Moment hierarchy for a compass-type model on the diamond-decorated body-centred cubic lattice, K = (−1, −1)

Spins 1/2 with Pauli matrices σ = (X, Y, Z) sit on the infinite body-centred cubic lattice with every bond replaced by a bonded pair of sites, each joined to both its ends. Its 3D cell has nine sites (A, B1 to B8), and B3(−1,0,0) is B3 shifted by (−1,0,0) cells. Each cell's 20 bonds form two symmetry classes:
class 1, K₁ = −1: x-bonds A–B1, A–B2, A–B3(−1,0,0), A–B4, A–B5(0,0,1), A–B6(0,1,0), A–B7, A–B8(−1,−1,−1); y-bonds A–B1(0,0,1), A–B2(−1,−1,−1), A–B3, A–B4(−1,0,0), A–B5, A–B6, A–B7(0,1,0), A–B8 (making a connected net)
class 2, K₂ = −1: z-bonds B1–B5, B2–B8, B3–B4, B6–B7 (making dimers)
H = Σ K σᵞᵢσᵞⱼ counts each bond once. Here γ is the bond's own axis. Bound the ground-state energy per site, e.

Bounds and proved ranges are rounded outwards (lower ends down, upper ends up). Gaps and percentages come from the printed numbers.

Let k₁, k₂ be the means of ⟨σᵞσᵞ⟩ over each class. Then e = −(16/9)k₁ − (4/9)k₂. A symmetry that permutes the bonds' axes permutes X, Y and Z with them, by a rotation that includes time reversal if the permutation is odd. Squares give a first bound. Products are symmetrized, so that anticommuting strings cancel, and a string outside H is bounded by ±1.
Call B1 site 0 and A, A(0,0,−1), B5 sites 1 to 3, with T₁ = X₀X₁+Y₀Y₂ and T₂ = Z₀Z₃. For V = −1.5 + T₁ + 0.5 T₂,
  0 ≤ V² = 2.25 − 3T₁ − 1.5 T₂ + T₁² + T₁T₂ + 0.25 T₂².
On average T₁ = 2k₁, T₂ = k₂, T₁² = 2, T₁T₂ = 0 and T₂² = 1, so −6k₁ − 1.5 k₂ ≥ −4.5.
Multiplying by 8/27 gives e ≥ −1.3334.

Any state bounds e from above. These repeat a unit along the given cell vectors, perhaps with commuting or disjoint gates on top, so that interval arithmetic can evaluate them on the infinite lattice.
optimized unit | repeated by | e ≤
nine unentangled spins | (1,0,0) (0,1,0) (0,0,1) | −0.8888
nine spins with 20 commuting gates exp(−iθSᶻSᶻ), one a bond, in local axes | (1,0,0) (0,1,0) (0,0,1) | −1.0428
one 15-site and one 12-site cluster | (1,1,2) (1,0,0) (0,1,−1) | −1.0253
one 14-site and one 13-site cluster joined by three 4-site gates | (1,1,−1) (1,0,1) (0,1,1) | −1.0392

The matrix ⟨P†Q⟩ over any list of operators is positive semidefinite in every state. A ground state averaged over symmetries keeps its energy, so entries can be equated under translations and 96 point operations, and many vanish or coincide by spin symmetries and time reversal. Optimizing over the remaining entries, or moments, is a semidefinite program, whose dual certificate is verified in interval arithmetic. Lists are centred on A and B1, with 1 included, and reach is the sum of an operator's sites' distances from the centre, in bonds. For example, with A, B1, B3, B2 as sites 0 to 3, the matrix's real part includes
P \ Q | X₀ | X₁ | X₃ | iZ₀Y₂
X₀ | 1 | k₁ | k₁ | k₁
X₁ | k₁ | 1 | ⟨X₁X₃⟩ | 0
X₃ | k₁ | ⟨X₁X₃⟩ | 1 | 0
iZ₀Y₂ | k₁ | 0 | 0 | 1

rung | operators added (how many at each centre) | moments | e ≥ | relative gap to −1.0428 | uncertified k₁, k₂ | seconds
1 | X, Y, Z to reach 1 (51+12); H's own bond strings to reach 1 (16+3) | 6 | −1.3334 | 28% | 0.67, 0.33 | <0.1
2 | X, Y, Z to reach 4 (489+654); H's own bond strings to reach 4 (40+47) | 80 | −1.3334 | 28% | 0.67, 0.33 | <0.1
3 | other Pauli strings on bonds to reach 4 (320+376) | 231 | −1.1768 | 13% | 0.55, 0.47 | 0.2
4 | products of spins two steps apart to reach 3 (1080+513) | 492 | −1.1139 | 6.8% | 0.49, 0.55 | 0.7
5 | three-spin products to reach 2 (3240+81) | 537 | −1.1030 | 5.8% | 0.49, 0.51 | 2
6 | H's own bond strings to reach 5 (152+75); products of spins two steps apart to reach 4 (3096+2151); three-spin products to reach 5 (3888+6534) | 4281 | −1.0881 | 4.3% | 0.49, 0.50 | 52
Three-spin products live on connected triples.

Starting from rung 5's −1.1030, each group of operators is either dropped or extended by one shell, and the extensions' gains were used to choose rung 6:
operators | e ≥ if dropped | next reach (how many) | moments | e ≥ if extended
X, Y, Z | −1.1062 | not run | – | –
H's own bond strings | −1.1033 | 5 (152+75) | 730 | −1.1028
other Pauli strings on bonds | −1.1063 | 5 (1216+600) | 799 | −1.1019
products of spins two steps apart | −1.1358 | 4 (3096+2151) | 1656 | −1.0932
three-spin products | −1.1139 | 3 (3672+864) | 561 | −1.0973
Dropping products of spins two steps apart costs most, 0.0328 or 54% of that rung's gap. Of the extensions that were run, that of products of spins two steps apart gains most, 0.0098 or 16% of that rung's gap. Adding other Pauli strings on bonds gained 0.1566 at first, but only 0.0033 of that is lost by dropping them now.

Rung 6 raises the −1.3334 worked out above to −1.0881, with a separate certificate that isn't printed. So −1.0881 ≤ e ≤ −1.0428, which is 0.1540 to 0.1993 below the unentangled state's −0.8888. Minimizing and maximizing a mean under rung 5 and e ≤ −1.0428 bounds it too.
symmetry-averaged mean | rung 6, uncertified | best trial state | proved range
k₁ | 0.488 | 0.474 | 0.394 to 0.545
k₂ | 0.496 | 0.451 | 0.168 to 0.770

At other values of K₂, rung 5 and a state with commuting gates, its repeating unit and angles chosen afresh for each row, give these bounds, beside the rung's uncertified means:
K₂ | e ≥ | e ≤ | relative gap | k₁ | k₂
−1.75 | −1.3086 | −1.2321 | 6.2% | 0.43 | 0.70
−1.5 | −1.2337 | −1.1613 | 6.2% | 0.45 | 0.65
−1.25 | −1.1645 | −1.0978 | 6.1% | 0.47 | 0.59
−0.75 | −1.0514 | −0.9980 | 5.4% | 0.51 | 0.41
−0.5 | −1.0120 | −0.9647 | 4.9% | 0.53 | 0.29
0 | −0.9779 | −0.9394 | 4.1% | 0.55 | 0.00